A lower bound worked in full for HPS⁻, (3e, 3o)

The model geometry is Cs, with these bond lengths in Å: P–S 2.04; P–H 1.47. Angle: H–P–S 103°. H is the Coulomb Hamiltonian of 3 electrons in the 3 natural orbitals of a ²A″ CASSCF/def2-SVP solution, with 15 inner orbitals (12 a′, 3 a″) kept full.

Orbitals (Cs labels; main atomic weights):
1 (a′): σ(P–H); H 1s 53%, P 3p 42%
2 (a″): π*(P–S); P 3p 73%, S 3p 26%
3 (a′): σ*(P–H); H 1s 44%, P 3p 42%

With E_pq = Σ_σ a†_pσ a_qσ, and leaving out the constant energy of the nuclei and inner orbitals, H = Σ h_pq E_pq + ½ Σ (pq|rs)(E_pq E_rs − δ_qr E_ps). The integrals below, rounded to whole millihartrees (mEh), define this finite model, whose lower bounds say nothing about the continuum. Those not related to them by permutation symmetry are zero.
h₁₁ = −1139, h₂₂ = −653, h₃₃ = −525, h₁₃ = −50
(11|11) = 545, (22|22) = 343, (33|33) = 554, (11|22) = 300, (11|33) = 531, (22|33) = 313
(12|12) = 12, (13|13) = 139, (23|23) = 15
(11|13) = 88, (12|23) = −11, (13|22) = −43, (13|33) = 93

Enclose its lowest doublet energy E by a trial state and a certificate short enough to check.

Energy bounds are rounded outwards (lower ones down, upper ones up), and floors on eigenvalues and the certificate's constant are rounded down. Gaps come from the printed energies.

The determinant Φ with occupations |210⟩ has E₀ = 2h₁₁ + h₂₂ + (11|11) + 2(11|22) − (12|12) = −1798. These orthogonal functions have its spin:
E₃₁²Φ/2, with coupling to Φ (13|13) = 139, lies −2h₁₁ + 2h₃₃ − (11|11) + (33|33) − 2(11|22) + 2(22|33) + (12|12) − (23|23) = 1260 above it
E₃₂E₂₁Φ, with squared norm 2 and coupling to Φ h₁₃ + (11|13) + (12|23) + (13|22) = −16
On Φ and these, H − E₀ has the lower triangle [0; 139, 1260; −16, 22, 1129]. The coefficients 1, −0.11, 0.02 give E ≤ −1798 − 15.6192/1.0129 ≤ −1813.42. Full CI, which is numerically exact, gives E ≤ −1813.580, so the correlation energy E₀ − E is 15.580 mEh.

On 3 electrons, H is a sum over pairs of K = (h + h′)/2 + v, where h and h′ act on the pair's two electrons and v is their repulsion. A doublet has on average 1.5 singlet and 1.5 triplet pairs. Each costs at least K's lowest eigenvalue for its spin (the D condition). The normalized pair 11 has 2×(−1139)/2 + 545 = −594.0, and 12 has (−1139 − 653)/2 + 300 ± 12. Here are K's blocks, as rounded lower triangles, each with a floor on its eigenvalues that was proved by exact elimination.
Singlet 11, 13, 22, 33: [−594.0; 89.1, −162.0; 12.0, −15.6, −310.0; 139.0, 96.2, 15.0, 29.0] ≥ −634.0
Singlet 12, 23: [−584.0; −79.0, −261.0] ≥ −602.3
Triplet 12, 23: [−608.0; 57.0, −291.0] ≥ −618.0
Triplet 13: −440.0
So E ≥ −1.5×634.0 − 1.5×618.0 = −1878.0, a gap of 413% of the correlation energy.

Holes give the Q condition. The full shell has the Fock elements F₁₁ = −1139 + 545 + 2×300 − 12 + 2×531 − 139 = 917, F₂₂ = −653 + 343 + 2×300 − 12 + 2×313 − 15 = 889, F₃₃ = −525 + 554 + 2×531 − 139 + 2×313 − 15 = 1563 and F₁₃ = 56, and the energy tr(h + F) = 1052. Its 3 holes have −F for h and the same repulsion, and form 1.5 singlet and 1.5 triplet pairs.
Singlet 11, 13, 22, 33: [−372.0; 84.9, −570.0; 12.0, −15.6, −546.0; 139.0, 91.9, 15.0, −1009.0] ≥ −1049.9
Singlet 12, 23: [−591.0; −82.0, −898.0] ≥ −918.6
Triplet 12, 23: [−615.0; 60.0, −928.0] ≥ −939.2
Triplet 13: −848.0
So E ≥ 1052 − 1.5×1049.9 − 1.5×939.2 ≥ −1931.7, a gap of 758%.

Subtracting squares first does better. Let γ_pq = ⟨E_pq⟩ and Γ_pq,rs = Σ_στ ⟨a†_pσ a†_qτ a_sτ a_rσ⟩ = Γ_qp,sr = Γ_rs,pq in a real state, so that ⟨H⟩ = Σ h_pq γ_pq + ½ Σ (pr|qs) Γ_pq,rs. ‖B‖² is ⟨B†B⟩ summed over any spin components, P†_pq = a†_p↑a†_q↓ + a†_q↑a†_p↓ (one term if p = q), and σ_pq = a†_p σ a_q with Pauli's matrices.
s₁ = ‖P†₁₃ + 0.68P†₁₁ + 0.08P†₃₃‖² = 2.4688 − 1.4624γ₁₁ − 1.0064γ₃₃ − 1.52γ₁₃ + 0.2312Γ₁₁,₁₁ + Γ₁₃,₁₃ + Γ₁₃,₃₁ + 0.0032Γ₃₃,₃₃ + 1.36Γ₁₁,₁₃ + 0.0544Γ₁₁,₃₃ + 0.16Γ₁₃,₃₃
s₂ = ‖P†₂₂ + 0.17P†₁₁‖² = 1.0289 − 0.0289γ₁₁ − γ₂₂ + 0.01445Γ₁₁,₁₁ + 0.5Γ₂₂,₂₂ + 0.17Γ₁₁,₂₂
s₃ = ‖σ₁₃ − 0.11σ₃₁ + 0.03σ₂₂‖² = 0.0363γ₁₁ + 0.0027γ₂₂ + 3γ₃₃ − 2.0242Γ₁₃,₁₃ − 1.0121Γ₁₃,₃₁ − 0.0027Γ₂₂,₂₂ + 0.66Γ₁₁,₃₃ − 0.1068Γ₁₂,₂₃ − 0.0534Γ₁₂,₃₂

In ⟨H⟩ − 164s₁ − 58.9s₂ − 183.6s₃, these coefficients change:
constant: −2.4688×164 − 1.0289×58.9 ≥ −465.49
γ₁₁: −1139 + 1.4624×164 + 0.0289×58.9 − 0.0363×183.6 ≈ −904.13
γ₂₂: −653 + 58.9 − 0.0027×183.6 ≈ −594.6
γ₃₃: −525 + 1.0064×164 − 3×183.6 ≈ −910.75
γ₁₃: −100 + 1.52×164 = 149.28
Γ₁₁,₁₁: 272.5 − 0.2312×164 − 0.01445×58.9 ≈ 233.73
Γ₁₃,₁₃: 531 − 164 + 2.0242×183.6 ≈ 738.64
Γ₁₃,₃₁: 139 − 164 + 1.0121×183.6 ≈ 160.82
Γ₂₂,₂₂: 171.5 − 0.5×58.9 + 0.0027×183.6 ≈ 142.55
Γ₃₃,₃₃: 277 − 0.0032×164 ≈ 276.48
Γ₁₁,₁₃: 176 − 1.36×164 = −47.04
Γ₁₁,₂₂: 12 − 0.17×58.9 ≈ 1.99
Γ₁₁,₃₃: 139 − 0.0544×164 − 0.66×183.6 ≈ 8.9
Γ₁₂,₂₃: −22 + 0.1068×183.6 ≈ −2.39
Γ₁₂,₃₂: −86 + 0.0534×183.6 ≈ −76.2
Γ₁₃,₃₃: 186 − 0.16×164 = 159.76
Sharing each, unrounded, among its equal moments gives new integrals, and a new K.
Singlet 11, 13, 22, 33: [−436.66; 19.52, −7.97; 1.99, −15.56, −309.50; 8.90, 165.75, 15.00, −357.80] ≥ −437.68
Singlet 12, 23: [−437.36; −1.97, −424.67] ≥ −437.67
Triplet 12, 23: [−461.36; −0.42, −454.67] ≥ −461.39
Triplet 13: at least −329.62
So E ≥ −465.49 − 1.5×437.68 − 1.5×461.39 ≥ −1814.10, a gap of 3.3%, and with the short trial state −1814.10 ≤ E ≤ −1813.42.

What each square buys, with the weights optimized afresh each time:
square | E ≥ with those up to it | E ≥ with all but it
s₁ | −1828.2 | −1874.4
s₂ | −1826.7 | −1828.2
s₃ | −1814.1 | −1826.7

A semidefinite program over all squares of aa, a†a† and a†a (DQG) certifies −1813.699 (a gap of 0.76%, in 0.02 s). Adding T1 and T2′, the sums of two squares of cubic operators whose three-electron terms cancel, gives −1813.581 (exact but for rounding).